NeH⁹⁺ at a bond length of 0.25: a two-sided bound from Temple's inequality, with a James–Coolidge function

Electrons 1 and 2 move around two fixed nuclei on the z axis: A, of charge 10, at z = −0.125, and B, of charge 1, at z = 0.125. Electron 1's distances from them are a₁ and b₁, electron 2's are a₂ and b₂, u is the distance between the electrons, and ∇ acts on the coordinates of both. E is the ground-state energy. In atomic units, without the constant Coulomb energy between A and B,
  H = −∇²/2 + V, with V = −10/a₁ − 10/a₂ − 1/b₁ − 1/b₂ + 1/u.
The task is to bound E from both sides, without a basis set. Proved bounds are rounded outwards at each step, starting from unrounded values, and the window comes from the printed bounds.

Use the prolate spheroidal coordinates λ₁ = (a₁ + b₁)/0.25 and μ₁ = (a₁ − b₁)/0.25, let p₁ = λ₁² − μ₁², and likewise for electron 2, so that V = 1/u − 88λ₁/p₁ − 88λ₂/p₂ + 72μ₁/p₁ + 72μ₂/p₂. The ground state is unique and positive, so it is a function of λ₁, μ₁, λ₂, μ₂ and u that is symmetric in 1 and 2. With Δ = ∇²,
  |∇λ₁|² = 64(λ₁² − 1)/p₁, |∇μ₁|² = 64(1 − μ₁²)/p₁, |∇u|² = 2, Δλ₁ = 128λ₁/p₁, Δμ₁ = −128μ₁/p₁, Δu = 4/u,
  ∇λ₁·∇u = (λ₁(p₁ − λ₂² − μ₂² + 64u²) + 2λ₂μ₁μ₂)/(2up₁),
  ∇μ₁·∇u = −(μ₁(−p₁ − λ₂² − μ₂² + 64u²) + 2λ₁λ₂μ₂)/(2up₁),
and likewise with 1 and 2 exchanged. The other products of gradients are 0.

Let E₁ be the next level among states of this form. On these states (H − E)(H − E₁) ≥ 0, as no level lies between. For a trial state with mean ⟨H⟩ < E₁ and variance σ² = ⟨H²⟩ − ⟨H⟩², that gives
  ⟨H⟩ − σ²/(E₁ − ⟨H⟩) ≤ E ≤ ⟨H⟩ (Temple's inequality).
E₁ may be replaced by a proved lower bound that is still above ⟨H⟩, but not by a variational estimate, which is too high. So first bound E₁ from below.

Leaving out the repulsion can only lower each level, and leaves sums of two orbital energies. The two orbitals have opposite angular momenta about the axis, and a larger angular momentum costs more. The lowest such state of this form is 1σ², and every other is at least as high as 1σ2σ or 1π².

To bound the orbital energies from below, let T = (k² − ∇²)/2 for one electron, and let −U be its attraction to the nuclei. By the Birman–Schwinger principle, it has as many levels below −k²/2 as kT⁻¹U has eigenvalues above k. For one nucleus of charge Z, that operator's eigenvalues are Z/n, and its eigenfunctions are the Sturmians of shell n, which are hydrogen-like orbitals that all have the exponent k. Keep the shells n ≤ N on each nucleus, and raise its other eigenvalues to Z/(N + 1). The result is the constant 11/(N + 1) plus an operator of finite rank, whose eigenvalues come from the Sturmians' overlaps, such as (1 + kR) exp(−kR) for two 1s Sturmians a distance R apart. Solving for k, separately for each parity in x and y, gives these lower bounds:
  orbital | N = 1 | N = 2 | N = 3
  1σ | −55.55 | −54.61 | −54.29
  2σ | −16.97 | −15.94 | −15.83
  1π | −15.14 | −14.77 | −14.73
Those for N = 3 were verified in interval arithmetic. They give −70.12 for 1σ2σ and −29.46 for 1π², which proves E₁ ≥ −70.12.

Now take ψ = P exp(−S), with P a polynomial and S = α(λ₁ + λ₂) + β(μ₁ + μ₂). Then
  Hψ = (WP + ∇S·∇P − ΔP/2) exp(−S), with W = V + ΔS/2 − |∇S|²/2.
If every term of P has a factor 1 + u/2 or u², the pole 1/u cancels. The variance is the mean square of Hψ/ψ − ⟨H⟩, the deviation of the local energy. The tables of regions show where that is large, but do not steer the search. Each round screens the unused terms in a fixed list of 46, with rough integrals and exponents. It shortlists the three that look best and, at random, up to three that look poorer, optimizes these more accurately, and keeps whichever gives the least σ². From round 4 on, it also keeps the runner-up, not counting near-ties, if that cuts σ² by a further 12% or so. For each state that is kept, P is optimized again after S is rounded. These rounds are only computed, and the last state is then treated rigorously.

Start with S = 1.28(λ₁ + λ₂) + 1.22(μ₁ + μ₂) and P = 1 + u/2.
Then ⟨H⟩ ≈ −101.72 and σ² ≈ 8.4. Temple's correction is about 8.4/32 ≈ 0.26.

Round 1. Of five regions, which may overlap, these have the largest shares of the variance:
  region | probability | share of σ² | mean deviation there
  an electron within 0.05 of a nucleus | 15% | 34% | within ±0.05
  μ₁μ₂ > 0.4 | 38% | 35% | 0.1
  μ₁μ₂ < −0.4 | 3% | 16% | −4
With the parameters that minimize σ² for each shortlisted term:
  term | its coefficient | ⟨H⟩ | σ²
  u² | −0.42 | −101.72 | 6.01
  u²(λ₁μ₁² + λ₂μ₂²) | −0.075 | −101.72 | 7.79
  u²(μ₁ + μ₂) | 0.30 | −101.74 | 5.86
  (1 + u/2)(λ₁μ₂² + λ₂μ₁²) | 0.015 | −101.75 | 5.64
Keep (1 + u/2)(λ₁μ₂² + λ₂μ₁²). Rounded, S = 1.28(λ₁ + λ₂) + 1.18(μ₁ + μ₂) and P = (1 + u/2)(1 + 0.015(λ₁μ₂² + λ₂μ₁²)).
Then ⟨H⟩ ≈ −101.75 and σ² ≈ 5.6. Temple's correction is about 5.6/32 ≈ 0.18.

Round 2. Of five regions, which may overlap, these have the largest shares of the variance:
  region | probability | share of σ² | mean deviation there
  u < 0.1 | 11% | 21% | −2.5
  an electron within 0.05 of a nucleus | 15% | 33% | −0.4
  μ₁μ₂ > 0.4 | 38% | 39% | −0.3
With the parameters that minimize σ² for each shortlisted term:
  term | its coefficient | ⟨H⟩ | σ²
  u⁴ | −0.52 | −101.75 | 5.34
  u²(μ₁³ + μ₂³) | 0.29 | −101.76 | 3.24
  u² | −0.44 | −101.76 | 3.24
  u²(μ₁ + μ₂) | 0.35 | −101.76 | 2.80
  μ₁μ₂u³ | −0.42 | −101.75 | 5.42
Keep u²(μ₁ + μ₂). Rounded, S = 1.276(λ₁ + λ₂) + 1.184(μ₁ + μ₂) and P = (1 + u/2)(1 + 0.016(λ₁μ₂² + λ₂μ₁²)) + 0.3u²(μ₁ + μ₂).
Then ⟨H⟩ ≈ −101.76 and σ² ≈ 2.9. Temple's correction is about 2.9/32 ≈ 0.091.

Round 3. Of five regions, which may overlap, these have the largest shares of the variance:
  region | probability | share of σ² | mean deviation there
  an electron within 0.05 of a nucleus | 15% | 33% | −0.3
  an electron over 0.3 from both nuclei | 10% | 15% | −0.7
  μ₁μ₂ > 0.4 | 38% | 26% | within ±0.05
With the parameters that minimize σ² for each shortlisted term:
  term | its coefficient | ⟨H⟩ | σ²
  u²(λ₁μ₂ + λ₂μ₁) | −0.085 | −101.76 | 2.54
  u² | −0.22 | −101.76 | 2.47
  u³ | −0.18 | −101.76 | 2.72
  u³(μ₁ + μ₂) | −0.45 | −101.76 | 2.58
  u³(μ₁³ + μ₂³) | 0.091 | −101.76 | 2.77
One more, within 2% of the best, is left out of the table.
Keep u². Rounded, S = 1.273(λ₁ + λ₂) + 1.182(μ₁ + μ₂) and P = (1 + u/2)(1 + 0.016(λ₁μ₂² + λ₂μ₁²)) + 0.2u²(μ₁ + μ₂) − 0.2u².
Then ⟨H⟩ ≈ −101.76 and σ² ≈ 2.5. Temple's correction is about 2.5/32 ≈ 0.078.

Round 4. Of five regions, which may overlap, these have the largest shares of the variance:
  region | probability | share of σ² | mean deviation there
  u < 0.1 | 11% | 16% | −0.8
  an electron within 0.05 of a nucleus | 15% | 42% | −0.3
  μ₁μ₂ > 0.4 | 38% | 33% | 0.2
With the parameters that minimize σ² for each shortlisted term:
  term | its coefficient | ⟨H⟩ | σ²
  (1 + u/2)(μ₁² + μ₂²) | 0.031 | −101.76 | 1.80
  (1 + u/2)(λ₁³ + λ₂³) | 0.0012 | −101.77 | 2.10
  u³(μ₁² + μ₂²) | no gain (meaning under about 1%)
  u³(μ₁ + μ₂) | −0.56 | −101.76 | 2.14
  (1 + u/2)(μ₁²μ₂ + μ₁μ₂²) | −0.0046 | −101.76 | 2.41
The table's best two together give σ² ≈ 1.44.
Keep (1 + u/2)(μ₁² + μ₂²) and (1 + u/2)(λ₁³ + λ₂³). Rounded, S = 1.27(λ₁ + λ₂) + 1.16(μ₁ + μ₂) and P = (1 + u/2)(1 + 0.005(λ₁μ₂² + λ₂μ₁²) + 0.034(μ₁² + μ₂²) + 0.001(λ₁³ + λ₂³)) + 0.1u²(μ₁ + μ₂) − 0.5u².
Then ⟨H⟩ ≈ −101.77 and σ² ≈ 1.5. Temple's correction is about 1.5/32 ≈ 0.047.

Round 5. Of five regions, which may overlap, these have the largest shares of the variance:
  region | probability | share of σ² | mean deviation there
  u < 0.1 | 11% | 18% | −0.6
  an electron within 0.05 of a nucleus | 15% | 32% | −0.3
  μ₁μ₂ > 0.4 | 38% | 35% | 0.3
With the parameters that minimize σ² for each shortlisted term:
  term | its coefficient | ⟨H⟩ | σ²
  u³(μ₁² + μ₂²) | 0.088 | −101.77 | 1.42
  (1 + u/2)(μ₁ + μ₂) | −0.050 | −101.77 | 1.40
  (1 + u/2)(λ₁²μ₂ + λ₂²μ₁) | −0.0037 | −101.77 | 1.26
  u²(μ₁²μ₂ + μ₁μ₂²) | no gain
  (1 + u/2)(μ₁³ + μ₂³) | 0.0093 | −101.77 | 1.23
One more, within 2% of the best, is left out of the table.
Keep (1 + u/2)(μ₁³ + μ₂³). Rounded, S = 1.272(λ₁ + λ₂) + 1.164(μ₁ + μ₂) and P = (1 + u/2)(1 + 0.005(λ₁μ₂² + λ₂μ₁²) + 0.04(μ₁² + μ₂²) + 0.0012(λ₁³ + λ₂³) + 0.009(μ₁³ + μ₂³)) + 0.1u²(μ₁ + μ₂) − 0.5u².
Then ⟨H⟩ ≈ −101.77 and σ² ≈ 1.3. Temple's correction is about 1.3/32 ≈ 0.041.

Round 6. With the parameters that minimize σ² for each shortlisted term:
  term | its coefficient | ⟨H⟩ | σ²
  u³(μ₁ + μ₂) | −0.44 | −101.77 | 1.05
  u²(λ₁λ₂μ₁ + λ₁λ₂μ₂) | −0.0081 | −101.77 | 1.22
  (1 + u/2)(μ₁ + μ₂) | 0.070 | −101.77 | 1.22
  u²(μ₁²μ₂ + μ₁μ₂²) | 0.075 | −101.77 | 1.18
Two more, within 2% of the best, are left out of the table.
Keep u³(μ₁ + μ₂). Rounded, S = 1.271(λ₁ + λ₂) + 1.164(μ₁ + μ₂) and P = (1 + u/2)(1 + 0.006(λ₁μ₂² + λ₂μ₁²) + 0.041(μ₁² + μ₂²) + 0.001(λ₁³ + λ₂³) + 0.0093(μ₁³ + μ₂³)) + 0.3u²(μ₁ + μ₂) − 0.5u² − 0.44u³(μ₁ + μ₂).
Then ⟨H⟩ ≈ −101.77 and σ² ≈ 1.1. Temple's correction is about 1.1/32 ≈ 0.034.

Round 7. Of five regions, which may overlap, these have the largest shares of the variance:
  region | probability | share of σ² | mean deviation there
  u < 0.1 | 11% | 19% | 0.3
  an electron within 0.05 of a nucleus | 15% | 30% | within ±0.05
  μ₁μ₂ > 0.4 | 38% | 42% | 0.4
With the parameters that minimize σ² for each shortlisted term:
  term | its coefficient | ⟨H⟩ | σ²
  μ₁μ₂u³ | no gain
  (1 + u/2)(λ₁μ₁ + λ₂μ₂) | 0.018 | −101.772 | 0.787
  (1 + u/2)(λ₁μ₂ + λ₂μ₁) | −0.016 | −101.771 | 0.850
  (1 + u/2)(λ₁μ₁² + λ₂μ₂²) | −0.013 | −101.771 | 0.864
  (1 + u/2)(λ₁ + λ₂) | 0.092 | −101.770 | 0.877
The table's best two together give σ² ≈ 0.678.
Keep (1 + u/2)(λ₁μ₁ + λ₂μ₂) and (1 + u/2)(λ₁μ₂ + λ₂μ₁). Rounded, S = 1.26(λ₁ + λ₂) + 1.16(μ₁ + μ₂) and P = (1 + u/2)(1 − 0.001(λ₁μ₂² + λ₂μ₁²) + 0.057(μ₁² + μ₂²) + 0.0009(λ₁³ + λ₂³) + 0.011(μ₁³ + μ₂³) + 0.02(λ₁μ₁ + λ₂μ₂) − 0.011(λ₁μ₂ + λ₂μ₁)) + 0.3u²(μ₁ + μ₂) − 0.47u² − 0.45u³(μ₁ + μ₂).
Then ⟨H⟩ ≈ −101.772 and σ² ≈ 0.70. Temple's correction is about 0.70/32 ≈ 0.022.

Round 8. With the parameters that minimize σ² for each shortlisted term:
  term | its coefficient | ⟨H⟩ | σ²
  u³(μ₁² + μ₂²) | no gain
  u⁴(μ₁ + μ₂) | 0.82 | −101.773 | 0.626
  u²(λ₁²μ₁ + λ₂²μ₂) | no gain
  u³(λ₁μ₂ + λ₂μ₁) | 0.098 | −101.773 | 0.613
  u²(λ₁²μ₂ + λ₂²μ₁) | 0.0089 | −101.773 | 0.628
Keep u³(λ₁μ₂ + λ₂μ₁). Rounded, S = 1.26(λ₁ + λ₂) + 1.16(μ₁ + μ₂) and P = (1 + u/2)(1 − 0.001(λ₁μ₂² + λ₂μ₁²) + 0.057(μ₁² + μ₂²) + 0.0009(λ₁³ + λ₂³) + 0.012(μ₁³ + μ₂³) + 0.02(λ₁μ₁ + λ₂μ₂) − 0.013(λ₁μ₂ + λ₂μ₁)) + 0.33u²(μ₁ + μ₂) − 0.5u² − 0.8u³(μ₁ + μ₂) + 0.1u³(λ₁μ₂ + λ₂μ₁).
Then ⟨H⟩ ≈ −101.773 and σ² ≈ 0.63. Temple's correction is about 0.63/32 ≈ 0.020.

Round 9. Of five regions, which may overlap, these have the largest shares of the variance:
  region | probability | share of σ² | mean deviation there
  u < 0.1 | 11% | 24% | within ±0.05
  an electron within 0.05 of a nucleus | 15% | 34% | within ±0.05
  μ₁μ₂ > 0.4 | 38% | 47% | 0.1
With the parameters that minimize σ² for each shortlisted term:
  term | its coefficient | ⟨H⟩ | σ²
  (1 + u/2)(λ₁λ₂μ₁ + λ₁λ₂μ₂) | 0.0026 | −101.773 | 0.580
  u²(λ₁μ₂² + λ₂μ₁²) | no gain
Two more, within 2% of the best, are left out of the table.
Keep (1 + u/2)(λ₁λ₂μ₁ + λ₁λ₂μ₂). Rounded, S = 1.26(λ₁ + λ₂) + 1.15(μ₁ + μ₂) and P = (1 + u/2)(1 − 0.003(λ₁μ₂² + λ₂μ₁²) + 0.06(μ₁² + μ₂²) + 0.0009(λ₁³ + λ₂³) + 0.011(μ₁³ + μ₂³) + 0.013(λ₁μ₁ + λ₂μ₂) − 0.018(λ₁μ₂ + λ₂μ₁) + 0.003(λ₁λ₂μ₁ + λ₁λ₂μ₂)) + 0.37u²(μ₁ + μ₂) − 0.5u² − 0.84u³(μ₁ + μ₂) + 0.09u³(λ₁μ₂ + λ₂μ₁).
Then ⟨H⟩ ≈ −101.773 and σ² ≈ 0.59. Temple's correction is about 0.59/32 ≈ 0.018.

Round 10. With the parameters that minimize σ² for each shortlisted term:
  term | its coefficient | ⟨H⟩ | σ²
  u²(λ₁λ₂μ₁ + λ₁λ₂μ₂) | −0.017 | −101.773 | 0.544
  (1 + u/2)(λ₁² + λ₂²) | 0.011 | −101.774 | 0.520
  u²(λ₁μ₁ + λ₂μ₂) | −0.065 | −101.773 | 0.537
  u³ | 0.13 | −101.773 | 0.574
Keep (1 + u/2)(λ₁² + λ₂²). Rounded, S = 1.28(λ₁ + λ₂) + 1.15(μ₁ + μ₂) and P = (1 + u/2)(1 − 0.002(λ₁μ₂² + λ₂μ₁²) + 0.058(μ₁² + μ₂²) − 0.0006(λ₁³ + λ₂³) + 0.011(μ₁³ + μ₂³) + 0.01(λ₁μ₁ + λ₂μ₂) − 0.018(λ₁μ₂ + λ₂μ₁) + 0.003(λ₁λ₂μ₁ + λ₁λ₂μ₂) + 0.01(λ₁² + λ₂²)) + 0.4u²(μ₁ + μ₂) − 0.5u² − 0.9u³(μ₁ + μ₂) + 0.09u³(λ₁μ₂ + λ₂μ₁).
Then ⟨H⟩ ≈ −101.774 and σ² ≈ 0.53. Temple's correction is about 0.53/32 ≈ 0.017.

Round 11. Of five regions, which may overlap, these have the largest shares of the variance:
  region | probability | share of σ² | mean deviation there
  u < 0.1 | 11% | 28% | within ±0.05
  an electron within 0.05 of a nucleus | 15% | 40% | within ±0.05
  μ₁μ₂ > 0.4 | 38% | 50% | 0.1
With the parameters that minimize σ² for each shortlisted term:
  term | its coefficient | ⟨H⟩ | σ²
  u²(λ₁μ₁ + λ₂μ₂) | −0.075 | −101.774 | 0.473
  u²(μ₁² + μ₂²) | no gain
  (1 + u/2)(μ₁ + μ₂) | no gain
  (1 + u/2)(λ₁μ₁² + λ₂μ₂²) | −0.0040 | −101.774 | 0.513
  u²(μ₁³ + μ₂³) | 0.059 | −101.774 | 0.488
One more, within 2% of the best, is left out of the table.
Keep u²(λ₁μ₁ + λ₂μ₂). Rounded, S = 1.28(λ₁ + λ₂) + 1.14(μ₁ + μ₂) and P = (1 + u/2)(1 − 0.003(λ₁μ₂² + λ₂μ₁²) + 0.06(μ₁² + μ₂²) − 0.0008(λ₁³ + λ₂³) + 0.01(μ₁³ + μ₂³) + 0.009(λ₁μ₁ + λ₂μ₂) − 0.026(λ₁μ₂ + λ₂μ₁) + 0.005(λ₁λ₂μ₁ + λ₁λ₂μ₂) + 0.01(λ₁² + λ₂²)) + 0.5u²(μ₁ + μ₂) − 0.5u² − 0.6u³(μ₁ + μ₂) + 0.04u³(λ₁μ₂ + λ₂μ₁) − 0.08u²(λ₁μ₁ + λ₂μ₂).
Then ⟨H⟩ ≈ −101.774 and σ² ≈ 0.48. Temple's correction is about 0.48/32 ≈ 0.015.
One more round still finds a gain, but only 11 rounds were planned, so stop here.

For the last state kept, Neumann's expansion of 1/u reduces the integrals to one dimension, where they were enclosed in interval arithmetic. One term of (Hψ)² has a factor 1/u², which that expansion can't treat. It is the square of a vector's component along the line between the electrons, and where they are close it was bounded by the whole vector's square, which adds a little to the variance. The result is ⟨H⟩ ≈ −101.77379 and σ² ≤ 0.485. Temple's correction is at most 0.485/31.6 ≤ 0.0154, which proves −101.7892 ≤ E ≤ −101.7737, a window of 0.016.